Frustrating spins 1/2 on an elongated triangular bipyramid

All 8 sites have spin s = 1/2. H = Σ J Sᵢ·Sⱼ over 15 bonds:
J = 1 on 1–3, 2–3, 3–6, 3–7, 4–8, 5–8, 6–8
J = x on 1–2, 1–4, 1–7, 2–5, 2–7, 4–5, 4–6, 5–6
As x rises from 0, bound the first point x* at which the ground state's total spin changes.

Bounds are rounded outwards (lower ones down, upper ones up), and the intercepts and slopes of the states' lines are rounded up. Percentages come from the printed bounds.

Write H = A + xB. For x ≤ 0, Lieb–Mattis applies to the sublattices {1,2,4,5,6,7} and {3,8}, of spins 6×1/2 = 3 and 2×1/2 = 1, so S = 2. Let E be the lowest energy with S = 2, and F that of the other 4 sectors. Certified diagonalization (<0.1 s) gives, at x = 0:
S | multiplets | energy ≥ | slope ⟨B⟩ ≤
0 | 14 | −2.316 | 0.752
1 | 28 | −2.549 | 0.764
2 | 20 | −2.711 | 1.855
3 | 7 | −0.813 | 1.894
4 | 1 | 1.749 | 2.001

Split B into solvable pieces, with S(…) summing spins:
  0.5 S(1,2,7)² ≥ 0.5×(1/2)×(3/2) = 0.375
  0.5 S(4,5,6)² ≥ 0.5×(1/2)×(3/2) = 0.375
  S₁·S₄ ≥ −(1/2)×(1/2 + 1) = −0.75; likewise S₂·S₅
Subtract the squares' s(s+1) terms, 3×0.75 = 2.25. So B ≥ 0.375 + 0.375 − 2×0.75 − 2.25 = −3. By Weyl, F ≥ −2.549 − 3x while E's state at x = 0 gives E ≤ −2.71 + 1.855x, so x* ≥ 0.161/4.855 ≥ 0.0331.

E and F are concave, so they lie above their chords and below their states' lines ⟨A⟩ + x⟨B⟩. The spin holds while one of E's lines is under F's chords, and has changed once one of F's lines is under E's chords. A coarse scan first finds the spin changed at x = 0.5, so start there.
x = 0.5: E ≥ −1.823 with line −2.635 + 1.627x, and F ≥ −2.774 (S = 0) with line −1.793 − 1.96x.
  −2.71 + 1.855x minus F's chord is −0.161 at 0 and 0.9915 at 0.5, so x* ≥ 0.5×0.161/1.1525 ≥ 0.069.
  S = 1's line from x = 0, −2.548 + 0.764x, minus E's chord is 0.163 at 0 and −0.343 at 0.5, so x* ≤ 0.5×0.163/0.506 ≤ 0.162.
x = 0.1: E ≥ −2.527 with line −2.709 + 1.835x, and F ≥ −2.486 (S = 1) with line −2.535 + 0.504x.
  [0, 0.1] is safe: at worst, at 0.1, −2.525 < −2.486.
  −2.709 + 1.835x minus F's chord is −0.0395 at 0.1 and 0.9825 at 0.5, so x* ≥ 0.1 + 0.4×0.0395/1.022 ≥ 0.115.
  −2.535 + 0.504x minus E's chord is 0.0424 at 0.1 and −0.46 at 0.5, so x* ≤ 0.1 + 0.4×0.0424/0.5024 ≤ 0.134.
x = 0.14: E ≥ −2.4529 with line −2.7083 + 1.8251x, and F ≥ −2.4673 (S = 1) with line −2.5213 + 0.387x.
  −2.7083 + 1.8251x minus F's chord is −0.03979 at 0.1 and 0.014514 at 0.14, so x* ≥ 0.1 + 0.04×0.03979/0.054304 ≥ 0.1293.
  −2.5213 + 0.387x minus E's chord is 0.0444 at 0.1 and −0.01422 at 0.14, so x* ≤ 0.1 + 0.04×0.0444/0.05862 ≤ 0.1303.
x = 0.13: E ≥ −2.4712 with line −2.7086 + 1.8276x, and F ≥ −2.4713 (S = 1) with line −2.5253 + 0.4164x.
  −2.7083 + 1.8251x minus F's chord is −0.03979 at 0.1 and 0.000263 at 0.13, so x* ≥ 0.1 + 0.03×0.03979/0.040053 ≥ 0.1298.
  −2.5253 + 0.4164x minus E's chord is 0.000032 at 0.13 and −0.014104 at 0.14, so x* ≤ 0.13 + 0.01×0.000032/0.014136 ≤ 0.1301.

So 0.1298 ≤ x* ≤ 0.1301. The width is 0.23% of the lower end, and Weyl's bound reached 26% of that end. To first order in x, S = 1 would cross at (−2.549 + 2.711)/(1.855 − 0.764) ≈ 0.148. Classical spins start to cant near 0.125. Further diagonalization finds a ground state with S = 1 at x = 0.131; S = 0 at x = 0.5, 1, 1.5, 2, 3, 5 and 10.